Closing an energy window from both sides: 11 electrons in 8 orbitals of FeCl

FeCl. It lies along z. We keep 11 electrons in 8 delocalized ROHF/def2-TZVP orbitals of the doublet, named by their main parts, and freeze the other 32. Filled in the mean field: 1 = d(Fe) − pz(Cl), 2 = d(Fe) + pz(Cl) − dx²−y²(Fe), 3 = px(Cl), 4 = dxy(Fe), 5 = pz(Cl) + dx²−y²(Fe). Half filled: 6 = dyz(Fe). Empty: 7 = s(Fe), 8 = dxz(Fe).

H = Σ h_pq E_pq + ½ Σ (pq|rs)(E_pq E_rs − δ_qr E_ps), where E_pq = a_p†a_q + b_p†b_q, and a and b annihilate up and down electrons. Our bounds are for this finite model, defined by these rounded integrals, with h_pq = h_qp, (pq|rs) = (qp|rs) = (rs|pq) and all others zero. Repulsion integrals under 10 were replaced by their mean field. All energies are in millihartree.
h11 = −5233, h22 = −5017, h33 = −3450, h44 = −6030, h55 = −5502, h66 = −6136, h77 = −3267, h88 = −6171, h12 = −952, h15 = −629, h17 = −407, h25 = 708, h27 = −81, h38 = −278, h57 = −262
(11|11) = 538, (11|22) = 494, (11|33) = 339, (11|44) = 562, (11|55) = 523, (11|66) = 591, (11|77) = 310, (11|88) = 603, (22|22) = 500, (22|33) = 317, (22|44) = 573, (22|55) = 513, (22|66) = 564, (22|77) = 304, (22|88) = 591, (33|33) = 497, (33|44) = 240, (33|55) = 269, (33|66) = 246, (33|77) = 229, (33|88) = 253, (44|44) = 827, (44|55) = 679, (44|66) = 779, (44|77) = 349, (44|88) = 784, (55|55) = 636, (55|66) = 695, (55|77) = 327, (55|88) = 671, (66|66) = 858, (66|77) = 352, (66|88) = 798, (77|77) = 268, (77|88) = 352, (88|88) = 871
(12|12) = 138, (13|13) = 12, (14|14) = 19, (15|15) = 67, (16|16) = 18, (17|17) = 25, (18|18) = 13, (23|23) = 13, (24|24) = 16, (25|25) = 70, (26|26) = 20, (27|27) = 16, (28|28) = 16, (38|38) = 10, (45|45) = 21, (46|46) = 32, (48|48) = 32, (56|56) = 19, (57|57) = 15, (58|58) = 27, (68|68) = 33
(11|12) = 90, (11|15) = 62, (11|17) = 37, (11|25) = −49, (11|27) = 25, (11|38) = 23, (11|57) = 37, (22|12) = 102, (22|15) = 47, (22|17) = 33, (22|25) = −73, (22|27) = 15, (22|38) = 23, (22|57) = 30, (33|12) = −83, (33|15) = −52, (33|17) = −34, (33|25) = 49, (33|27) = 33, (33|38) = −29, (33|57) = 25, (44|12) = 205, (44|15) = 127, (44|17) = 78, (44|25) = −154, (44|38) = 49, (44|57) = 29, (55|12) = 140, (55|15) = 110, (55|17) = 59, (55|25) = −117, (55|38) = 35, (55|57) = 30, (66|12) = 202, (66|15) = 148, (66|17) = 85, (66|25) = −139, (66|38) = 49, (66|57) = 37, (77|12) = 45, (77|15) = 30, (77|17) = 19, (77|25) = −31, (77|38) = 12, (88|12) = 220, (88|15) = 134, (88|17) = 85, (88|25) = −139, (88|38) = 55, (88|57) = 36
(12|15) = 75, (12|17) = 50, (12|25) = −78, (12|27) = −14, (12|38) = 28, (13|23) = −12, (14|24) = 13, (14|45) = 12, (14|68) = −11, (15|17) = 34, (15|25) = −42, (15|27) = −10, (15|38) = 18, (16|26) = 14, (16|48) = 10, (17|25) = −29, (17|38) = 12, (25|27) = 12, (25|38) = −18, (26|48) = 11, (26|56) = −10, (28|58) = −11, (45|68) = −10, (46|58) = 13

We want a narrow window on the energy E of the lowest doublet. Is the lower bound or the trial state more at fault? The variational 2-RDM (two-electron reduced density matrix) lower bound, or bootstrap, is a semidefinite program. Its unknowns are the one- and two-body moments (expectation values), and it minimizes ⟨H⟩ under conditions that the true state meets. The moments that it finds, the minimizer, need not be those of any state. They can be taken real, and averaged over spin rotations and the changes of orbitals' signs that leave H unchanged. For an open shell, averaging over rotations makes the program smaller but the bound weaker. We start with the sum rules ⟨N⟩ = 11, ⟨E_pq N⟩ = 11⟨E_pq⟩ and ⟨S²⟩ = ¾, and with ⟨O†O⟩ ≥ 0 for every O that removes two electrons (the P condition), adds two (Q) or moves one (G). At each step we try further conditions, going on to larger ones, up to a limit, if none gains much. We shortlist them by their results, and from that list keep the cheapest that gains at least half as much as the best. We then try some larger trial states, and take the smallest that would gain more than that condition did. As if full CI were out of reach, we allow at most 856 coefficients.

For orbital 1, say, α1 = a1†a1, β1 = b1†b1, α1′ = 1 − α1, n1 = E11, m1 = 2 − n1, q1 = n1 − 1, S1 is its spin, and z1, s1 and d1 project on zero, single and double occupation. A configuration lists the number of electrons in each orbital. The upper bound comes from a cheap configuration-interaction (CI) trial state, here CI in the configurations 22211201, 12212201, 22222100, 21212201, 22202102, 12211211, 22220102, 11212211, 22210211 and 02212211, at −30655.581. Its main configurations, with their weights rounded down, are 22211201 49.9%, 12212201 36.8%, 21212201 8.2%, 22222100 2.5%, 22210211 1.0%, 12211211 0.55%. We start from the minimizer's likeliest configuration, and add others, now and later, in order of their gains in perturbation theory. Numbers are computed in floating point unless they are called proved. Proved bounds are rounded outwards. Unproved energies and gains can be off by 1 in their last digit, as we round them so that they add up. Working uses the printed numbers, an expectation value given without working uses the unrounded moments, and a 0 may be a small number rounded.

Step 1. P, Q and G give −30722.637, which leaves a gap of 67.056. We show a few of the moments, rounded, in units of 10⁻⁴. We mostly pick ones that differ a lot from the trial state's, or that a test below depends on.
moment | meaning | trial state | minimizer
q6 | excess electrons in dyz(Fe) | 9686 | 5009
s6 | dyz(Fe) singly occupied | 314 | 4309
z3 | px(Cl) empty | 0 | 2
m3n7 | holes in px(Cl) times electrons in s(Fe) | 0 | 1178
S4·S7 | spin correlation of dxy(Fe) and s(Fe) | −26 | −1821
S7·S8 | spin correlation of s(Fe) and dxz(Fe) | −107 | −1424
E52 | an electron from orbital 2 to orbital 5 | −2018 | 688
Against the trial state, the minimizer changes the terms of H that move no electrons by +44.00. Among the others, it saves most on moving an electron from orbital 2 to orbital 5 (−72.42), then an electron from orbital 1 to orbital 2 (−43.73).

Erdahl's T1 condition is ⟨O†O + OO†⟩ ≥ 0 for any sum O of products of three annihilators. The three-body terms cancel. T2 is like T1, but for products of a creator followed by two annihilators. The negative eigenvalues of the whole T1 matrix, over spin orbitals, add up to −6972 in those units, with most weight on products of the orbitals 178 (12%), 467 (11%), 567 (10%) and 278 (8%). Those of T2 add up to −71026, led by 7†47 (2%), 7†78 (2%), 8†45 (2%) and 5†88 (2%).

To find the numbered tests, we scan thousands of simple inequalities at the minimizer, and pick a few that it breaks, favouring short ones with a large estimated gain.

(1) Let T = S3 + S7, the spin of px(Cl) and s(Fe), and R = S − T. They must couple to spin ½, so T·S = ½(S² + T² − R²) is 0 if T² = 0, and otherwise has these ranges: T² = ¾, −¼ to ¾; T² = 2, −½ to 1. So T² + 3 T·S ≥ 0.
⟨T²⟩ = ⟨¾ s3 + ¾ s7 + 2 S3·S7⟩ = ¾(618) + ¾(3367) + 2(10) ≈ 3009
⟨T·R⟩ = ⟨S1·S3 + S2·S3 + S3·S4 + S3·S5 + S3·S6 + S3·S8 + S1·S7 + S2·S7 + S4·S7 + S5·S7 + S6·S7 + S7·S8⟩ = −29 + (−222) + (−407) + (−145) + (−312) + (−162) + (−531) + (−366) + (−1821) + (−556) + (−1301) + (−1424) = −7276
With T·S = T² + T·R, ⟨T² + 3 T·S⟩ = ⟨4 T² + 3 T·R⟩ = 4(3009) + 3(−7276) = −9792, which is impossible. The trial state gives 68.

(2) X = n7 − m3, the electrons in px(Cl) and s(Fe) less 2, takes integer values, so X² ≥ X.
⟨X⟩ = ⟨n7 − m3⟩ = 3592 − 623 = 2969
⟨X²⟩ = ⟨m3 + n7 + 2 z3 + 2 d7 − 2 m3n7⟩ = 623 + 3592 + 2(2) + 2(113) − 2(1178) = 2089
⟨½X(X − 1)⟩ = ½(2089) − ½(2969) = −440, which is impossible. The trial state gives 0.

Three sets in braces give the orbitals for each of O's three factors. We can ask that a few orbitals have a positive reduced density matrix, with only the electron numbers and spins that the other orbitals can complete. Its higher moments are new unknowns, shared with any other condition on those orbitals. Three-positivity is ⟨O†O⟩ ≥ 0 for every O with terms of degree one and three, with the three-body moments as new unknowns.
A condition's cost is its number of Lagrange multipliers: one for an equation or inequality, and r(r + 1)/2 for each spin block with r rows, which makes 6304 for P, Q and G. Its least eigenvalue is that of its matrix at the current minimizer, in the moments' units, with a row for each distinct product of operators. Its gain is the rise in the bound when we add it and solve again. A density matrix has a row for each allowed state. Higher moments are chosen to make the least eigenvalue as large as possible, even where kept conditions share them.
To search for good orbitals for a type of condition, we estimate the gains of many choices, solve with up to three of the most promising, and list the best. Other candidates may just take the orbitals of a numbered test. In all we solve with 11 conditions, and list 8.
condition | cost | least eigenvalue | gain
(1) alone | 1 | – | 8.500
density matrix of {3,7} | 15 | −55 | 1.586
(2) for every choice of orbitals | 28 | – | 1.586
(1) for every choice of orbitals | 28 | – | 8.505
density matrices of {1,2,4}, {2,4,5}, {2,5,8} and {3,6,7} | 416 | −66 | 4.304
density matrix of {4,5,6,8} | 847 | −28 | 4.913
three-positivity on {3,6,7} | 1094 | −84 | 1.384
T1 on {1,7}{3,6,8}{1,2,4,5,7} | 1407 | −466 | 4.928
We keep (1) alone, and the gap falls to 58.556.

We can also lower the upper bound. The trial state has 23 coefficients, one for each spin-adapted configuration, and we try some with more.
trial state | coefficients | fall in energy
the same CI with 12221102, 21211211, 02211221 and 20211221 added | 34 | 3.974
CI with a fixed number of electrons in each group of orbitals (3 in {1,6}, 3 in {2,8}, 2 in {3,7}, 3 in {4,5}) | 72 | −22.581
CI with at most one singly occupied orbital | 168 | −1.636
CI with at most three singly occupied orbitals | 728 | 6.625
The condition gained more, so the trial state stays.

Step 2. The unit is now 10⁻³.
moment | meaning | trial state | minimizer
q6 | excess electrons in dyz(Fe) | 969 | 560
m5n7 | holes in orbital 5 times electrons in s(Fe) | 27 | 298
S1·S8 | spin correlation of orbital 1 and dxz(Fe) | −275 | −33
E52 | an electron from orbital 2 to orbital 5 | −202 | 46
E41² | a pair from orbital 1 to dxy(Fe) | 0 | −89

The negative eigenvalues of T1 add up to −667, led by 278 (8%), 178 (8%), 567 (8%) and 167 (6%). Those of T2 add up to −9151, led by 8†45 (2%), 5†28 (2%), 5†88 (2%) and 5†48 (2%).

(3) An odd number of electrons in orbitals 1, 2, 5 and 7 leaves a net spin. With Y = m1 + m2 + m5 − n7 − 1 and T = S1 + S2 + S5 + S7, Y + 2Tz is odd, so its square is at least 1, and averaging over rotations gives 3Y² + 4T² ≥ 3.
⟨Y²⟩ = ⟨1 − m1 − m2 − m5 + 3 n7 + 2 z1 + 2 z2 + 2 z5 + 2 d7 + 2 m1m2 + 2 m1m5 − 2 m1n7 + 2 m2m5 − 2 m2n7 − 2 m5n7⟩ = 1000 − 306 − 363 − 642 + 3(352) + 2(43) + 2(50) + 2(55) + 2(13) + 2(79) + 2(69) − 2(210) + 2(188) − 2(223) − 2(298) = 277
⟨T²⟩ = ⟨¾ s1 + ¾ s2 + ¾ s5 + ¾ s7 + 2 S1·S2 + 2 S1·S5 + 2 S1·S7 + 2 S2·S5 + 2 S2·S7 + 2 S5·S7⟩ = ¾(220) + ¾(262) + ¾(533) + ¾(326) + 2(−47) + 2(−46) + 2(−54) + 2(−112) + 2(−9) + 2(−25) ≈ 420
⟨3Y² + 4T² − 3⟩ = 3(277) + 4(420) − 3000 = −489, which is impossible. The trial state gives 0.3.

(4) An orbital that is empty or doubly occupied acts as a spin ½ (Anderson's pseudospin), which adding a pair flips. W = ¼[(n1 − 1)(n4 − 1) − (E14² + E41²)] is a product of the pseudospins of orbital 1 and dxy(Fe). It is ¼ or −¾ if neither is singly occupied, and otherwise 0. So W ≤ ¼(1 − s4).
⟨¼(1 − s4) − W⟩ = ⟨¼ m1 + ½ z4 − ¼ m1m4 + ½ E41²⟩ = ¼(306) + ½(92) − ¼(359) + ½(−89) = −11.75, which is impossible. The trial state gives 1.7.

T2′ extends T2 by letting each of its two squares add its own single annihilators, on any of the same orbitals, to O. Braces limit O to some orbitals.
We solve with 11 conditions, and list 9.
condition | cost | least eigenvalue | gain
(3) alone | 1 | – | 0.060
(4) alone | 1 | – | 0.048
(1) for every choice of orbitals | 28 | – | 0.005
(4) for every choice of orbitals | 56 | – | 0.058
density matrix of {2,4,5} | 104 | −5.0 | 1.874
T1 on {1,7}{1,5,7}{2,3,7} | 259 | −21 | 2.065
T2′ on {2,4,5} | 606 | −53 | 0.809
density matrix of {1,2,5,7} | 847 | −1.1 | 4.528
density matrices of {1,2,4,5} and {4,5,6,8} | 1694 | −3.6 | 11.677
The last addition has cut the gain of (1) for every choice of orbitals from 8.505 to 0.005. We keep the density matrices of {1,2,4,5} and {4,5,6,8}, and the gap falls to 46.879.

trial state | coefficients | fall in energy
the same CI with 12221102, 21211211, 02211221 and 20211221 added | 34 | 3.974
CISD (up to two electrons moved from 22211201) | 348 | 6.126
multireference CISD (up to two electrons moved from 22211201, 12212201 or 21212201) | 536 | 8.620
CISDT (up to three electrons moved from 22211201) | 788 | 8.821
The condition gained more, so the trial state stays.

Step 3. The unit is now 10⁻⁴.
moment | meaning | trial state | minimizer
q6 | excess electrons in dyz(Fe) | 9686 | 4728
z3 | px(Cl) empty | 0 | 2
m3n7 | holes in px(Cl) times electrons in s(Fe) | 0 | 892
S5·S8 | spin correlation of orbital 5 and dxz(Fe) | −3765 | −52
E52 | an electron from orbital 2 to orbital 5 | −2018 | 727
Against the trial state, the minimizer changes the terms of H that move no electrons by +86.78. Among the others, it saves most on moving an electron from orbital 2 to orbital 5 (−82.34), then an electron from orbital 1 to orbital 2 (−47.60).

The negative eigenvalues of T1 add up to −5131, led by 567 (19%), 167 (16%), 377 (8%) and 678 (8%). Those of T2 add up to −56263, led by 5†28 (2%), 5†18 (2%), 2†56 (2%) and 5†88 (2%).

(5) X = n7 − 2 m3 takes integer values, so X² ≥ X.
⟨X⟩ = ⟨n7 − 2 m3⟩ = 3642 − 2(504) = 2634
⟨X²⟩ = ⟨4 m3 + n7 + 8 z3 + 2 d7 − 4 m3n7⟩ = 4(504) + 3642 + 8(2) + 2(133) − 4(892) = 2372
⟨½X(X − 1)⟩ = ½(2372) − ½(2634) = −131, which is impossible. The trial state gives 0.

(6) This tests the amplitude for moving an electron from orbital 5 to s(Fe) with the T1 operators u = a3a7b7, v = a3b5a7 and w = a1b1a3, writing (u,v) for ⟨u†v + vu†⟩.
(u,u) = ⟨α3α7β7 + α3′α7′β7′⟩ = ⟨½ m3 + d7 − ½ m3n7⟩ = ½(504) + 133 − ½(892) = −61, which is already impossible
(v,v) = ⟨α3β5α7 + α3′β5′α7′⟩ = ⟨½ n7 + ¼ m3m5 − ¼ m3n7 − ¼ m5n7 − ⅓ S3·S5 + ⅓ S3·S7 − ⅓ S5·S7⟩ = ½(3642) + ¼(545) − ¼(892) − ¼(2993) − ⅓(−35) + ⅓(24) − ⅓(−414) ≈ 1144
(w,w) = ⟨α1β1α3 + α1′β1′α3′⟩ = ⟨1 − m1 − ½ m3 + z1 + ½ m1m3⟩ = 10000 − 3248 − ½(504) + 332 + ½(424) = 7044
(u,v) = ⟨b7†b5α3′ − b7†b5α7⟩ = ⟨−½ E75n7 + ⅓ E75m3 − ⅙ E73E35⟩ = −½(417) + ⅓(−104) − ⅙(−101) ≈ −226
(u,w) = ⟨a7†b7†b1a1⟩ = ⟨½ E71²⟩ = ½(−1053) = −526.5
(v,w) = ⟨−a7†b5†b1a1⟩ = ⟨−½ E51E71⟩ = −½(−762) = 381
For O = 16u + 3v + w, (O,O) = 256(−61) + 9(1144) + 7044 + 96(−226) + 32(−526.5) + 6(381) = −34534, which is impossible. The trial state gives 6410.

We solve with 21 conditions, and list 9. From a long list like this one we also drop some at random, but never the best of all.
condition | cost | least eigenvalue | gain
(5) alone | 1 | – | 0.112
(6) with any coefficients | 6 | −130 | 0.472
density matrix of {3,7} | 15 | −32 | 0.538
T1 on {3}{1,7}{1,5,7} | 42 | −188 | 1.026
density matrices of {1,2,3}, {1,2,6}, {2,5,6} and {2,5,8} | 416 | −56 | 1.128
density matrix of {1,2,5,7} | 847 | −9.5 | 3.997
T1 on {1,2,3,5,6,7} | 2695 | −319 | 4.091
T1 on {1,2,3,4,5,6,7} | 6958 | −322 | 4.158
T2 on {1,2,4,5,6,8}†{4,5,8}{1,2,5,6,8} | 14874 | −953 | 4.825
We keep the density matrix of {1,2,5,7}, and the gap falls to 42.882.

trial state | coefficients | fall in energy
the same CI with 12221102, 21211211, 02211221 and 20211221 added | 34 | 3.974
the same CI with 12221102, 21211211, 02211221, 20211221, 12111212, 10212221, 22111202 and 20212211 added | 45 | 4.469
CISD (up to two electrons moved from 22211201) | 348 | 6.126
multireference CISD (up to two electrons moved from 22211201, 12212201 or 21212201) | 536 | 8.620
We move to the same CI with 12221102, 21211211, 02211221, 20211221, 12111212, 10212221, 22111202 and 20212211 added, at −30660.050, and the gap falls to 38.413.

Step 4. The unit is now 10⁻³.
moment | meaning | trial state | minimizer
q6 | excess electrons in dyz(Fe) | 966 | 484
m3n7 | holes in px(Cl) times electrons in s(Fe) | 0 | 139
S5·S8 | spin correlation of orbital 5 and dxz(Fe) | −369 | 1
E52 | an electron from orbital 2 to orbital 5 | −203 | 93
E75n7 | an electron from orbital 5 to s(Fe), times electrons in s(Fe) | 0 | 35

The negative eigenvalues of T1 add up to −570, led by 567 (17%), 167 (14%), 377 (11%) and 178 (8%). Those of T2 add up to −5591, led by 5†28 (2%), 4†37 (2%), 8†57 (2%) and 5†18 (2%).

(7) This tests the amplitude for moving a pair from orbital 1 to s(Fe) with the T1 operators u = a3a7b7, v = a3a5b7 and w = a1b1a3.
(u,u) = ⟨α3α7β7 + α3′α7′β7′⟩ = ⟨½ m3 + d7 − ½ m3n7⟩ = ½(77) + 13 − ½(139) = −18, which is already impossible
(v,v) = ⟨α3α5β7 + α3′α5′β7′⟩ = ⟨½ n7 + ¼ m3m5 − ¼ m3n7 − ¼ m5n7 + ⅓ S3·S5 − ⅓ S3·S7 − ⅓ S5·S7⟩ = ½(339) + ¼(83) − ¼(139) − ¼(268) + ⅓(3) − ⅓(3) − ⅓(−55) ≈ 107
(w,w) = ⟨α1β1α3 + α1′β1′α3′⟩ = ⟨1 − m1 − ½ m3 + z1 + ½ m1m3⟩ = 1000 − 320 − ½(77) + 34 + ½(47) = 699
(u,v) = ⟨−a7†a5α3′ + a7†a5β7⟩ = ⟨½ E75n7 − ⅙ E75m3 − ⅙ E73E35⟩ = ½(35) − ⅙(−16) − ⅙(−16) ≈ 22.8
(u,w) = ⟨a7†b7†b1a1⟩ = ⟨½ E71²⟩ = ½(−102) = −51
(v,w) = ⟨a5†b7†b1a1⟩ = ⟨½ E51E71⟩ = ½(−31) = −15.5
For O = 10u − 2v + w, (O,O) = 100(−18) + 4(107) + 699 − 40(22.8) + 20(−51) − 4(−15.5) = −2543, which is impossible. The trial state gives 420.

We solve with 7 conditions, and list 6.
condition | cost | least eigenvalue | gain
(7) alone | 1 | – | 1.962
T1 on {1,3,5,7} | 220 | −30 | 3.292
density matrices of {1,2,3}, {1,5,8}, {2,5,6} and {2,5,8} | 416 | −5.1 | 1.320
three-positivity on {1,2,5,8} | 5732 | −57 | 1.725
T2 on {1,2,4,5,6,8}†{4,5,8}{1,2,5,6,8} | 14874 | −102 | 4.826
all of T1 | 15792 | −42 | 4.556
We keep T1 on {1,3,5,7}, and the gap falls to 35.121.

trial state | coefficients | fall in energy
the same CI with 02222102 and 11222102 added | 48 | 0.901
the same CI with 02222102, 11222102, 21221102, 02112212, 21210221, 01212221, 21111212 and 12210221 added | 63 | 2.832
CISD (up to two electrons moved from 22211201) | 348 | 1.657
CISDT (up to three electrons moved from 22211201) | 788 | 4.352
We move to CISDT (up to three electrons moved from 22211201), at −30664.402, and the gap falls to 30.769.

We stop here, at our limit of four steps.

These four additions cost 2762. Leaving out each addition in turn would lose 11.716, 11.118, 5.978 and 3.292. For comparison, with the last trial state, P, Q and G would leave 49.126 with all of T1 at a cost of 15792, or 18.470 with all of T2′ at a cost of 164856.

For the member of the multiplet with Sz = S, which S₊ annihilates, instead of the average over rotations, P, Q and G alone would cost 18200 and leave an energy gap of 36.489.

For the conditions that we kept, the Lagrange multipliers write H as a constant plus terms with nonnegative expectation values (a sum-of-squares certificate, too long to print). Rounding them and the trial state, checking in exact arithmetic and rounding the result outwards proves −30695.172 ≤ E ≤ −30664.402.
Evaluating the certificate in the trial state shows where the remaining gap is, rounded so as to add up: 3.015 in Q, 21.392 in G, 0.156 in (1), 3.543 in the density matrices of {1,2,4,5} and {4,5,6,8}, 2.491 in the density matrix of {1,2,5,7} and 0.172 in T1 on {1,3,5,7}. The other condition has under 0.001. Full CI, which is affordable here, gives −30664.640, so 0.238 of the gap is the trial state's own error.